Free energy of the Blume–Capel model on the square lattice with third neighbours

The infinite square lattice with third neighbours has a site at each integer (x,y). Bonds join sites that differ by (1,0), (0,1), (2,0) or (0,2). Each site has a spin σ = +1, 0 or −1. The Boltzmann weight has a factor (4/5)^(σᵢσⱼ) for each bond and 2^(σᵢ²) for each site. Z sums these weights on a box of N sites with free boundaries. Bound p = lim (ln Z)/N, which is −βf per site.

Bounds are rounded outwards (lower ones down, upper ones up). Gaps and percentages come from the printed numbers, unless stated otherwise.

Give the states +, 0, − independent probabilities (2/5, 1/5, 2/5) on every site. By Gibbs–Bogoliubov, p is at least any state's entropy plus its mean log weight, here 1.0549 + (4/5) ln 2, so p ≥ 1.6094.

Order the sites by y, then x, and write the weight as a product of one factor W per site, which depends on that site and on a few earlier ones, its shield. Summing over the last site turns its W into a number R(shield), and so on backwards, so each site multiplies Z by between min R and max R. Moving a positive factor from some sites in one W to their translates in another leaves p unchanged, and can make R more even. Site 0 is the origin, and its shield is the first k of 1, 2, … = (−1,0), (−2,0), (0,−1), (0,−2), (1,−1), (2,−1), (2,−2), (1,−2), (3,−1). Shield states are listed up to reversing all spins.

With nothing moved, only the sites that interact with site 0 matter.
W = (4/5)^(σ₀σ₁ + σ₀σ₂ + σ₀σ₃ + σ₀σ₄) · 2^(σ₀²). The 41 sums run from R(++−−) = 2×2.000 + 1 = 5.000 to R(++++) = 0.819 + 1 + 4.883 = 6.702.
Hence, rounding outwards, 5.000 ≤ e^p ≤ 6.703, and 1.609 ≤ p ≤ 1.903.

At k = 4, move factors from 1,2 to 0,1 and 3,4 to 0,3.
W = (4/5)^(σ₀σ₁ + σ₀σ₂ + σ₀σ₃ + σ₀σ₄) · 2^(σ₀²) · (18/17)^(σ₀σ₁ + σ₀σ₃ − σ₁σ₂ − σ₃σ₄). The 41 sums run from R(++−−) = 2×1.784 + 0.892 = 4.460 to R(+−+−) = 2.514 + 1.121 + 2.000 = 5.635.
Hence, rounding outwards, 4.459 ≤ e^p ≤ 5.635, and 1.494 ≤ p ≤ 1.729.

At k = 5, move factors from 1,2 to 0,1; 1,3 to 0,5; 3,4 to 0,3 and 2,3 to 1,5.
W = (4/5)^(σ₀σ₁ + σ₀σ₂ + σ₀σ₃ + σ₀σ₄) · 2^(σ₀²) · (27/26)^(σ₀σ₁ + σ₀σ₃ − σ₁σ₂ − σ₃σ₄) · (23/22)^(σ₀σ₅ − σ₁σ₃) · (61/60)^(σ₁σ₅ − σ₂σ₃). The 122 sums run from R(++0−−) = 1.505 + 0.947 + 2.384 = 4.836 to R(++−++) = 1.446 + 1.081 + 3.230 = 5.757.
Hence, rounding outwards, 4.836 ≤ e^p ≤ 5.757, and 1.576 ≤ p ≤ 1.751.

Next, arbitrary moved factors are optimized for each side separately, the lower one by a local search. The upper bound is then the Markov entropy decomposition, which replaces the entropy per site by that of a site given its shield. Gaps are relative to Δ = p − 1.5607, the gain over uniformly random states, which is 0.104 at the midpoint of the best bounds.
k | shield states | p ≥ | p ≤ | gap/Δ | time
4 | 41 | 1.609 | 1.707 | 94% | 0.2 s
5 | 122 | 1.609 | 1.704 | 91% | 0.3 s
6 | 365 | 1.627 | 1.702 | 72% | 0.5 s
7 | 1,094 | 1.634 | 1.695 | 59% | 1 s
8 | 3,281 | 1.652 | 1.677 | 24% | 7 s
9 | 9,842 | 1.652 | 1.677 | 24% | 25 s

Adding (1,−2) at k = 8 divides the gap by 2.4, while adding (3,−1) at k = 9 doesn't change it to the digits shown. The table's lower bounds first beat the product state's at k = 6. The Bethe approximation, 1.6747, is not excluded by the bounds. At k = 6, the upper bound is 1.903 with nothing moved, 1.863 with one-site factors, 1.704 with pairs and 1.702 with triples, as with all factors. Leaving one site that doesn't interact with site 0 out of the k = 6 shield raises the unrounded upper bound by these shares of Δ: (1,−1) 4.8%, (2,−1) 2.3%.

The local distribution that attains the k = 9 upper bound has, uncertified, ⟨σᵢσⱼ⟩ = −0.149 and ⟨σᵢ²⟩ = 0.824, against 0 and 0.800 in the product state. With the weight 2^(σᵢ²) changed to w^(σᵢ²), w = 4/3 gives p ≤ 1.356 and w = 3 gives p ≤ 2.022. As p is convex in ln w, with slope ⟨σᵢ²⟩, chords to p ≥ 1.652 prove 0.73 ≤ ⟨σᵢ²⟩ ≤ 0.92, averaged over sites.